Ground-space overlaps and the gap of a 5-state chain with a matrix-product ground state

On an infinite chain with the states |0⟩, |1⟩, |2⟩, |3⟩, |4⟩, Ω has amplitudes ⋯A(s₁)A(s₂)⋯, where
A(0) = [[0,1,0], [−1,0,1], [0,1,0]]
A(1) = [[1,0,−1], [0,−1,0], [−1,0,1]]
A(2) = [[0,1,0], [1,0,−1], [0,1,0]]
A(3) = [[1,0,1], [0,−1,0], [0,0,1]]
A(4) = [[0,1,0], [−1,0,−1], [0,−1,0]]
In H = Σhᵢ, each h projects 2 adjacent sites on the kernel of their density matrix in Ω. Bound the bulk gap Δ.

All bounds are rounded outwards (lower ones down, upper ones up). Percentages come from the printed bounds.

The entries of A(s₁)A(s₂) give the 2-site states that occur in Ω:
(1,1): −|00⟩ + |02⟩ − |04⟩ + 2|11⟩ + |13⟩ − |20⟩ + |22⟩ − |24⟩ + |33⟩ − |40⟩ + |42⟩ − |44⟩
(1,2): −|01⟩ − |03⟩ + 2|14⟩ − |21⟩ − |23⟩ + 2|30⟩ + 2|32⟩ − |41⟩ − |43⟩
(1,3): |00⟩ − |02⟩ − |04⟩ − 2|11⟩ + |20⟩ − |22⟩ − |24⟩ + 2|33⟩ + |40⟩ − |42⟩ − |44⟩
(2,1): −2|01⟩ − |03⟩ + |10⟩ − |12⟩ + |14⟩ + 2|21⟩ + |23⟩ + |30⟩ − |32⟩ + |34⟩ − |43⟩
(2,2): −2|04⟩ + |11⟩ + |13⟩ + 2|24⟩ + |31⟩ + |33⟩ − 2|40⟩ − 2|42⟩
(2,3): 2|01⟩ − |10⟩ + |12⟩ + |14⟩ − 2|21⟩ − |30⟩ + |32⟩ + |34⟩ − 2|43⟩
(3,1): −|00⟩ + |02⟩ − |04⟩ − 2|11⟩ − |13⟩ − |20⟩ + |22⟩ − |24⟩ − |31⟩ + |40⟩ − |42⟩ + |44⟩
(3,2): −|01⟩ − |03⟩ − 2|14⟩ − |21⟩ − |23⟩ + |30⟩ + |32⟩ − |34⟩ + |41⟩ + |43⟩
(3,3): |00⟩ − |02⟩ − |04⟩ + 2|11⟩ + |20⟩ − |22⟩ − |24⟩ + |31⟩ + |33⟩ − |40⟩ + |42⟩ + |44⟩
They span 9 of 25 dimensions. Products of length 2 span all 3×3 matrices and 3 sites have exactly 9 zero-energy states. So on any longer stretch those differ only by their end indices, and Ω is the infinite chain's only one.

Lower bounds. Let εₘ be the least nonzero level of m consecutive terms with open ends. Terms more than 1 apart commute, so their products are ≥ 0, and ‖h‖ ≤ 1. Squaring the block and adding its translates, as Knabe did, then gives Δ ≥ (mεₘ − 1)/(m − 1), which no length below makes positive. A semidefinite program also looks for a γ for which H² − γH splits into positive m-term pieces and positive distant products, so Δ ≥ γ.
m | largest matrix | εₘ ≥ | unknowns in the program | γ | seconds
2 | 63 | 0.0377 | 72 | fails (≈ −0.49) | 0.08
3 | 313 | 0.0637 | – | not run | 0.09

The transfer map E(X) = ΣA(s)XA(s)ᵀ is [[2,0,3,0,2], [−1,2,1,1,0], [3,−1,2,−1,3], [−1,1,1,2,0], [1,−1,3,−1,2]] on X₁₁,X₁₃,X₂₂,X₃₁,X₃₃ and [[−2,−1,−1,0], [−1,−2,0,−1], [1,1,−2,1], [1,1,1,−2]] on X₁₂,X₂₁,X₂₃,X₃₂. From (x + 3)(x + 1)(x − 1)²(x − 7)(x² + 4x + 5)(x² − x − 3) = 0 its top eigenvalue is λ = 7, with left eigenvector L = [[2,0,−1], [0,2,0], [−1,0,2]] and right R = [[40,0,1], [0,44,0], [1,0,34]]. The next in modulus is −3, so the correlation length is 1.18.

Inner products of n-site ground states are entries of Eⁿ, here block by block:
E²: [[15,−5,18,−5,17], [−2,4,2,3,1], [17,−8,20,−8,18], [−2,3,2,4,1], [15,−8,13,−8,15]]; [[4,3,4,0], [3,4,0,4], [−4,−4,4,−5], [−4,−4,−5,4]]
E³: [[111,−50,122,−50,118], [−4,8,8,7,4], [128,−62,129,−62,130], [−4,7,8,8,4], [100,−52,100,−52,99]]; [[−7,−6,−12,1], [−6,−7,1,−12], [11,11,−9,18], [11,11,18,−9]]
They fix δ = ‖G_XY G_YZ − G_XYZ‖, where G projects on the zero-energy states of adjacent stretches X, Y, Z. Following Fannes, Nachtergaele and Werner, cover the chain by blocks XY of m terms, s = |X| = |Z| sites apart. Each is at least εₘ(1 − G), and those projectors add up to an operator with gap at least 1 − 2δ. Averaging over the s placements gives Δ ≥ (s/m)εₘ(1 − 2δ):
2+1+2 sites: δ ≤ 0.703, no bound
2+2+2 sites: δ ≤ 0.342, Δ ≥ (2/3)·0.0637·0.316 ≥ 0.0134
Nachtergaele's martingale method instead sorts an excitation by the leftmost site Z at which it leaves the ground space. If YZ has n sites and m terms, X is infinite and δ√n < 1, then Δ ≥ εₘ(1 − δ√n)²/m:
∞+2+1 sites: δ ≤ 0.397, δ√3 ≤ 0.688, Δ ≥ 0.0377·0.312²/2 ≥ 0.00183
∞+3+1 sites: δ ≤ 0.156, δ√4 ≤ 0.312, Δ ≥ 0.0637·0.688²/3 ≥ 0.0100

One site has density matrix [[232,0,−56,0,12], [0,520,0,205,0], [−56,0,232,0,−12], [0,205,0,238,0], [12,0,−12,0,416]]/1638. A single mode Σₓe^(ikx)(Oₓ − ⟨O⟩)Ω is orthogonal to Ω, so Δ is at most its energy f/S, where f and S are the Fourier sums over all x of ⟨O₀†HOₓ⟩ and of the connected Cₓ = ⟨O₀†Oₓ⟩. Cₓ and S come from unrounded values. The 9 best distinct bounds from the |s⟩⟨t|, with k the best multiple of π/2 or π/3 for each O:
O | ⟨O⟩ | C₀, C₁, C₂ | f | k | S | Δ ≤
|0⟩⟨1| | 0 | 20/63, −16/637, 0.0134 | 0.425 + 0.0529 cos k | π | 0.412 | 0.904
|1⟩⟨0| | 0 | 116/819, −16/637, 0.0134 | 0.1618 + 0.01814 cos k | π | 0.2362 | 0.609
|1⟩⟨1| | 20/63 | 860/3969, 0.0576, 0.0204 | 0.257 + 0.0254 cos k | 0 | 0.397 | 0.712
|1⟩⟨4| | 0 | 16/63, −88/1911, 0.0163 | 0.3008 + 0.01852 cos k | π | 0.3948 | 0.715
|3⟩⟨0| | 0 | 116/819, −5/273, 0.00901 | 0.1892 + 0.007158 cos k | π | 0.2086 | 0.873
|4⟩⟨0| | 2/273 | 0.142, 0.0306, 0.00324 | 0.1332 − 0.01127 cos k | 0 | 0.2090 | 0.584
|4⟩⟨1| | 0 | 20/63, −88/1911, 0.0163 | 0.3043 + 0.1064 cos k | π | 0.4583 | 0.432
|4⟩⟨2| | −2/273 | 0.142, −0.0308, −0.00334 | 0.13317 − 0.043410 cos k | 2π/3 | 0.17561 | 0.882
|4⟩⟨3| | 0 | 17/117, −59/1911, 0.0111 | 0.1391 + 0.01679 cos k | π | 0.2387 | 0.513
Optimizing a plane wave of one tensor that replaces the A's on 1, 2, 3 sites (36, 180, 900 parameters, 7 s) gives Δ ≤ 0.126, 0.108, 0.106 at k = π.

So 0.0134 ≤ Δ ≤ 0.106, a width of 87% of the upper bound. Overlapping blocks reach 13% of the upper bound, and the martingale method 9.4%.